Slowest relaxation of a stirred mixture of 3 species

N particles react by
2A ⇌ 2C, k = 9 forward, 1 back
A + B ⇌ A + C, k = 3 forward, 1 back
A + C ⇌ 2B, k = 1 forward, 3 back
A + C ⇌ 2C, k = 3 forward, 1 back
B + C ⇌ 2C, k = 3 forward, 1 back
at rates k·nn′/N, or k·n(n − 1)/N for like reactants. Bound the master equation's least nonzero decay rate Δ, over all compositions, as N → ∞.

All bounds are rounded outwards (lower ones down, upper ones up). The percentage width comes from the printed bounds.

Write dp/dt = −Hp/N. Detailed balance holds at A:B:C = 1:1:3, so H is similar to a sum of positive terms hᵢⱼ, one for each pair of particles. Two particles: H = [[18,0,0,0,0,−2], [0,3,−1,0,0,0], [0,−3,5,−6,0,−2], [0,0,−1,6,0,0], [0,0,0,0,3,−2], [−18,0,−3,0,−3,6]] on AA,AB,AC,BB,BC,CC. So a pair term has norm at most 20.598.

Upper bounds. The fractions obey a′ = −18a² − 4ac + 3b² + 3c², b′ = −3ab + 3ac − 6b² − 3bc + c², c′ = 18a² + 3ab + ac + 3b² + 3bc − 4c². Near an equilibrium, linear observables are eigenfunctions up to an error of order 1/√N, so each nonzero eigenvalue x of the linearized dynamics is at least Δ. Its matrix is minus the Jacobian. For example, by composition A:B:C,
1:1:3 has [[48,−6,−14], [−6,24,−6], [−42,−18,20]]/5, x(x − 6)(5x − 62) = 0, so Δ ≤ 6.

Lower bounds. H² sums products of pair terms that coincide (≥ 0), share one particle (T) or are disjoint (R ≥ 0). If T + tR ≥ κH for n particles and some fixed t, averaging over the n-subsets of N particles gives T + tR(n − 3)/(N − 3) ≥ κH(N − 2)/(n − 2). For large N the left side is at most H², so Δ ≥ κ/(n − 2). For n = 3, κ is the least generalized eigenvalue away from the zero mode. On the class of connected states on which H acts:
AAA,AAB,AAC,ABB,ABC,ACC,BBB,BBC,BCC,CCC: H = [[54,0,0,0,0,−2,0,0,0,0], [0,24,−2,0,0,0,0,0,−2,0], [0,−6,28,−6,0,−2,0,0,0,−6], [0,0,−2,12,−1,0,0,0,0,0], [0,0,0,−6,11,−4,−18,0,−2,0], [−54,0,−6,0,−6,16,0,−6,0,−6], [0,0,0,0,−1,0,18,0,0,0], [0,0,0,0,0,−2,0,12,−2,0], [0,−18,0,0,−3,0,0,−6,12,−6], [0,0,−18,0,0,−6,0,0,−6,18]], T = [[1944,0,0,0,6,−92,0,12,0,12], [0,240,−88,6,0,2,0,0,−24,24], [0,−264,488,−174,12,−42,0,12,36,−120], [0,6,−58,96,−15,6,0,0,0,12], [108,0,24,−90,108,−74,−324,18,−24,30], [−2484,18,−126,54,−111,284,108,−102,48,−102], [0,0,0,0,−18,4,216,0,0,0], [108,0,12,0,9,−34,0,96,−30,18], [0,−216,108,0,−36,48,0,−90,120,−126], [324,216,−360,108,45,−102,0,54,−126,252]], κ = 2.911
So Δ ≥ 2.91.

Lower bounds on Δ as n grows. Knabe's version uses only the n-particle gap ε and the pair term's norm, and the other columns are κ/(n − 2):
n | largest matrix | gap ε of H ≥ | Knabe (ε − 20.598)/(n − 2) | t = 0 | t = 1 | t = 100 | seconds
3 | 10 | 8.196 | none | 2.91 | 2.91 | 2.91 | 0.01
4 | 15 | 17.01 | none | 3.78 | 5.15 | 5.989 | 0.02
5 | 21 | 23.61 | 1.004 | 4.32 | 5.76 | 5.9959 | 0.02
7 | 36 | 35.68 | 3.0164 | 4.93 | 5.87 | 5.9980 | 0.02
10 | 66 | 53.71 | 4.139 | 5.39 | 5.922 | 5.9989 | 0.03
15 | 136 | 83.72 | 4.85 | 5.66 | 5.952 | 5.99936 | 0.08
25 | 351 | 143.7 | 5.35 | 5.67 | 5.973 | 5.99965 | 0.6

So 5.99965 ≤ Δ ≤ 6, a width of 0.0058% of the upper bound. A worst state (uncertified) at n = 25, t = 100 has mean composition 19:23:58%, against 20:20:60% for the best equilibrium above.